3-state Potts model on the honeycomb lattice, with J₁, J₃ and J₄

The infinite honeycomb lattice consists of the integer points (x, y) with x − y not divisible by 3, with metric R² = x² + xy + y². Each site has one of 3 colours s, and H = Σ J δ(sᵢ, sⱼ), counting each pair once, with couplings labelled by symmetry class.

class | R² | example | pairs per site
1 | 1 | (1,0) to (0,1) | 3/2
3 | 4 | (−1,0) to (1,0) | 3/2
4 | 7 | (−2,0) to (0,1) | 3

Bound the ground-state energy per site, E₀, for (J₁, J₃, J₄) = (10, −3, 1), (3, −1, 1), (−6, 3, 1), (4, −1, −1), (−3, 1, 1) and (−12, 3, 1).

With spatial averages P = ⟨δ(sᵢ, sⱼ)⟩, the energy per site is E = (3/2)J₁P₁ + (3/2)J₃P₃ + 3J₄P₄. An inequality that holds in every state of a small cluster can be averaged over all the cluster's symmetry images. That makes it a linear constraint on these moments in any configuration, periodic or not. Below, a, b, c, … are the values on a cluster's sites, in order, and brackets give the classes of their pairs. Each step adds a constraint that the last optimum violates, and minimizes E again. The steps were picked from a wider search, with the final certificate known.

For (10, −3, 1), E = 15P₁ − (9/2)P₃ + 3P₄. Term by term, E ≥ −9/2 at the moments (P₁, P₃, P₄) = (0, 1, 0).
On the 5-site cluster a (1,0), b (2,0), c (−1,1), d (0,1), e (0,2) [ab, ad, cd, de in class 1; ac, ae, bd, ce in a further class 2, with R² = 3; be in 3; bc in 4], weights 1, 3, 1, 1, −2 give ⟨Σ N²⟩ = 16 + 6P₁ − 12P₃ + 6P₄ ≥ 4+1+1, or L₁ = 5 + 3P₁ − 6P₃ + 3P₄ ≥ 0. Here N is the total weight of the sites of one colour, and 3 integers with a given sum have the least Σ N² when as equal as possible. It was −1 at the last optimum; now linear programming gives E ≥ −15/4 at (0, 5/6, 0).
On the 7-site cluster a (1,0), b (2,0), c (0,1), d (2,1), e (3,1), f (0,2), g (1,3) [ab, ac, bd, cf, de in 1; ad, af, bc, be, df, dg, fg in 2; bf, cd, eg in 3; ae, bg, cg, ef in 4; ag, ce in a further class 5, with R² = 9], weights 1, 2, −1, 2, 1, −1, 1 give ⟨Σ N²⟩ = 13 + 16P₁ − 6P₃ + 2P₄ ≥ 4+4+1, or L₂ = 2 + 8P₁ − 3P₃ + P₄ ≥ 0. It was −1/2; now E ≥ −3 at (0, 2/3, 0).
On a (1,0), b (2,0), c (−1,1), d (0,1), e (0,2), with [ab] for δ(a, b), add these lines, whose means follow the arrows:
  5[ab] + 3([ad] + [cd]) + 2[de] → 13P₁
  −4[be] → −4P₃
  5[bc] → 5P₄
  3[ac] + [bd] − 2([ae] + [ce]) → 0, in class 2
Over 3⁵ states the least sum is −1, so L₃ = 1 + 13P₁ − 4P₃ + 5P₄ ≥ 0. It was −5/3; now E ≥ −51/22 at (0, 9/11, 5/11).
On a (0,−1), b (1,0), c (2,0), d (0,1) [bc, bd in 1; ab, cd in 2; ad in 3; ac in 4], weights −1, 1, 1, 1 give ⟨Σ N²⟩ = 4 + 4P₁ − 2P₃ − 2P₄ ≥ 1+1, or L₄ = 1 + 2P₁ − P₃ − P₄ ≥ 0. It was −3/11; now E ≥ −2 at (0, 2/3, 1/3).
The certificate is E + 2 = (5/6)L₃ + (7/6)L₄ + (11/6)P₁, in which no term is negative. From above, a search of periodic cells suggests colour 1 at (0,−1), (5,0), (0,1), (2,1), (1,3), (1,5); colour 2 at (−1,0), (1,0), (3,1), (5,1), (1,2), (0,5); otherwise colour 3, with periods (3,3), (−3,6) (18-site 3×3 cell). Per cell 0 of 27, 18 of 27 and 18 of 54 pairs are alike, which matches the optimum, so E₀ = −2.
Relative to the ordering energy (a uniformly random configuration’s energy minus this one’s), 9/2 + 2 = 13/2, the gap went 38%, 27%, 15%, 4.9%, 0, and dropping one constraint reopens it to 15% (L₃) or 4.9% (L₄). For general couplings the multipliers are (2J₄ − J₃)/6 on L₃, (−5J₃ − 8J₄)/6 on L₄ and (9J₁ + 23J₃ − 10J₄)/6 on P₁. Varying J₄ alone, the proof holds for −3/2 ≤ J₄ ≤ 15/8. Below −3/2 the structure is beaten by colour 1 where x − y ≡ 1, 5 mod 9; colour 2 for 4, 8; otherwise colour 3 (6-site cell), with moments (0, 1/3, 2/3). Above 15/8 it is beaten by colour 1 at (0,1), (2,1); colour 2 at (2,0), (3,1), (1,2); otherwise colour 3, with periods (2,2), (−2,4) (8-site 2×2 cell), with moments (0, 1/4, 0).

For (3, −1, 1), E = (9/2)P₁ − (3/2)P₃ + 3P₄. With L₁ to L₄, E ≥ −5/11 at (7/33, 31/33, 0).
On a (1,0), b (2,0), c (0,1), d (3,1), e (1,3), add:
  2([ab] + [ac]) → 4P₁
  −3[de] → −3P₃
  4[be] + 3[ce] + [ad] → 8P₄
  2[bc] − 2[bd] → 0, in class 2
  [ae] − [cd] → 0, in class 5
Over 3⁵ states the least sum is −1, so L₅ = 1 + 4P₁ − 3P₃ + 8P₄ ≥ 0. It was −32/33; now E ≥ −9/23 at (1/23, 9/23, 0).
On a (1,0), b (2,0), c (0,1), d (3,1), e (0,2), f (1,3), add:
  3[ac] + 2([ab] + [ce]) → 7P₁
  −[be] − 3[df] → −4P₃
  3([ad] + [bf] + [cf]) + 2[de] → 11P₄
  [ae] + [bc] − 2[bd] → 0, in class 2
Over 3⁶ states the least sum is −1, so L₆ = 1 + 7P₁ − 4P₃ + 11P₄ ≥ 0. It was −6/23; now E ≥ −3/8 at (0, 1/4, 0).
The certificate is E + 3/8 = (5/16)L₃ + (1/16)L₆ + (3/4)P₄. Take colour 1 at (0,1), (2,1); colour 2 at (2,0), (3,1), (1,2); otherwise colour 3, with periods (2,2), (−2,4) (8-site 2×2 cell). Per cell 0 of 12, 3 of 12 and 0 of 24 pairs are alike, which matches the optimum, so E₀ = −3/8.
Relative to the ordering energy, 2 + 3/8 = 19/8, the gap went 3.3%, 0.69%, 0, and dropping one constraint reopens it to 8.2% (L₃) or 0.69% (L₆). As P₁ = (1/6)L₃ − (1/6)L₆ + P₄, and P₁ ≥ 0 always, any configuration within ε of E₀ has 0 ≤ P₁ ≤ (4/3)ε.

For (−6, 3, 1), E = −9P₁ + (9/2)P₃ + 3P₄. With L₁ to L₆, E ≥ −9 at (1, 0, 0).
On the sites of L₄, weights 1, −1, 1, 1 give ⟨Σ N²⟩ = 4 − 4P₁ + 2P₃ + 2P₄ ≥ 1+1, or L₇ = 1 − 2P₁ + P₃ + P₄ ≥ 0. It was −1; now E ≥ −6 at (1, 0, 1).
On a (0,2), b (0,1), c (1,0), d (2,0) [ab, bc, cd in 1; da in 3], one of a = b, b = c, c = d, d ≠ a must fail. Their failure rates obey 3(1 − P₁) + (P₃) ≥ 1, or L₈ = 2 − 3P₁ + P₃ ≥ 0. It was −1; now E ≥ −5 at (2/3, 0, 1/3).
The certificate is E + 5 = 3L₇ + L₈ + (1/2)P₃. Take colour 1 where x − y ≡ 1, 2 mod 9; colour 2 for 7, 8; otherwise colour 3 (6-site cell). Per cell 6 of 9, 0 of 9 and 6 of 18 pairs are alike, which matches the optimum, so E₀ = −5.
Relative to the ordering energy, −1/2 + 5 = 9/2, the gap went 89%, 22%, 0, and dropping one constraint reopens it to 22% (L₇) or 22% (L₈). The simpler choice of colour 1 everywhere has moments (1, 1, 1), so the certificate's nonzero terms are L₇ = 1 and P₃ = 1, and it lies 3·1 + (1/2)·1 = 7/2 above the lower bound.

For (4, −1, −1), E = 6P₁ − (3/2)P₃ − 3P₄. With L₁ to L₈, E ≥ −3 at (0, 0, 1).
On a (1,0), b (2,0), c (3,1), d (0,2) [ab in 1; ad, bc in 2; bd in 3; ac, cd in 4], weights 1, 1, −1, 1 give ⟨Σ N²⟩ = 4 + 2P₁ + 2P₃ − 4P₄ ≥ 1+1, or L₉ = 1 + P₁ + P₃ − 2P₄ ≥ 0. It was −1; now E ≥ −5/2 at (0, 1/3, 2/3).
The certificate is E + 5/2 = 2L₄ + (1/2)L₉ + (3/2)P₁. Take colour 1 where x − y ≡ 1, 5 mod 9; colour 2 for 4, 8; otherwise colour 3 (6-site cell). Per cell 0 of 9, 3 of 9 and 12 of 18 pairs are alike, which matches the optimum, so E₀ = −5/2.
Relative to the ordering energy, 1/2 + 5/2 = 3, the gap went 17%, 0, and dropping one constraint reopens it to 67% (L₄) or 17% (L₉). For general couplings the multipliers are −J₃ − J₄ on L₄, (J₃ − 2J₄)/2 on L₉ and (3J₁ + 3J₃ + 6J₄)/2 on P₁. Varying J₄ alone, the proof holds for −3/2 ≤ J₄ ≤ −1/2. Above −1/2 the structure is beaten by colour 1 at (0,−1), (5,0), (0,1), (2,1), (1,3), (1,5); colour 2 at (−1,0), (1,0), (3,1), (5,1), (1,2), (0,5); otherwise colour 3, with periods (3,3), (−3,6) (18-site 3×3 cell), with moments (0, 2/3, 1/3).

For (−3, 1, 1), E = −(9/2)P₁ + (3/2)P₃ + 3P₄. With L₁ to L₉, E ≥ −3 at (1, 1, 0).
On the sites of L₉, weights 1, −1, 1, 1 give ⟨Σ N²⟩ = 4 − 2P₁ − 2P₃ + 4P₄ ≥ 1+1, or L₁₀ = 1 − P₁ − P₃ + 2P₄ ≥ 0. It was −1; now E ≥ −5/2 at (5/6, 1/2, 1/6).
The certificate is E + 5/2 = 2L₇ + (1/2)L₁₀. Take colour 1 at (0,−1), (1,−1), (−1,0), (1,0), (−1,1), (0,1); colour 2 at (5,0), (5,1), (0,2), (1,2), (1,3), (0,4); otherwise colour 3, with periods (3,3), (−3,6) (18-site 3×3 cell). Per cell 18 of 27, 9 of 27 and 0 of 54 pairs are alike, and the moments are (2/3, 1/3, 0), so E₀ = −5/2.
Relative to the ordering energy, 5/2, the gap went 20%, 0, and dropping one constraint reopens it to 20% (L₇) or 20% (L₁₀). The simpler choice of colour 1 where x − y ≡ 1, 2 mod 9; colour 2 for 7, 8; otherwise colour 3 (6-site cell) has moments (2/3, 0, 1/3), so the certificate's nonzero term is L₁₀ = 1, and it lies (1/2)·1 = 1/2 above the lower bound.

For (−12, 3, 1), E = −18P₁ + (9/2)P₃ + 3P₄. With L₁ to L₁₀, E ≥ −49/4 at (5/6, 1/2, 1/6).
On the parallelogram a (2,0), b (1,0), c (0,1), d (−1,1) [ab, bc, cd in 1; da in 4], one of a = b, b = c, c = d, d ≠ a must fail. Their failure rates obey 3(1 − P₁) + (P₄) ≥ 1, or L₁₁ = 2 − 3P₁ + P₄ ≥ 0. It was −1/3; now E ≥ −93/8 at (3/4, 1/4, 1/4).
On (1,0), (2,0), (0,1) [ab, ac in 1; bc in 2], weights −1, 1, 1 give ⟨Σ N²⟩ = 3 − 4P₁ + 2P₂ ≥ 1, or 1 − 2P₁ + P₂ ≥ 0. On the centred triangle a (−1,0), b (2,0), c (0,1), d (−1,3) [ac, bc, cd in 2; ab, ad, bd in 5], weights 1, 1, −1, 1 give ⟨Σ N²⟩ = 4 − 6P₂ + 6P₅ ≥ 1+1, or 1 − 3P₂ + 3P₅ ≥ 0. On a (0,−1), b (−1,0), c (1,0), d (2,0), e (0,1) [ab, cd, ce in 1; ac, be, de in 2; ae, bc in 3; ad in 4; bd in 5], weights 1, −1, −1, 1, 1 give ⟨Σ N²⟩ = 5 − 6P₁ + 4P₃ + 2P₄ − 2P₂ − 2P₅ ≥ 1, or 2 − 3P₁ + 2P₃ + P₄ − P₂ − P₅ ≥ 0. Adding these three with weights 6, 1 and 3 cancels P₂ and P₅ and leaves L₁₂ = 13 − 21P₁ + 6P₃ + 3P₄ ≥ 0. It was −1/2; now E ≥ −45/4 at (5/6, 1/2, 1/2).
The certificate is E + 45/4 = (3/4)L₁₁ + (3/4)L₁₂. Take colour 1 where x − y ≡ 1, 2, 4, 5 mod 12; otherwise colour 2 (8-site cell). Per cell 10 of 12, 6 of 12 and 12 of 24 pairs are alike, which matches the optimum, so E₀ = −45/4.
Relative to the ordering energy, −7/2 + 45/4 = 31/4, the gap went 13%, 4.8%, 0, and dropping one constraint reopens it to 4.2% (L₁₁) or 4.8% (L₁₂). For general couplings the multipliers are (−3J₁ − 6J₃ − 18J₄)/2 on L₈, (−3J₁ − 9J₃ − 6J₄)/4 on L₁₁ and (J₁ + 3J₃ + 6J₄)/4 on L₁₂. Varying J₃ alone, the proof holds for 2 ≤ J₃ ≤ 3. Below 2 the structure is beaten by colour 1 everywhere, with moments (1, 1, 1).

The searches whose results were kept took 0.2 s.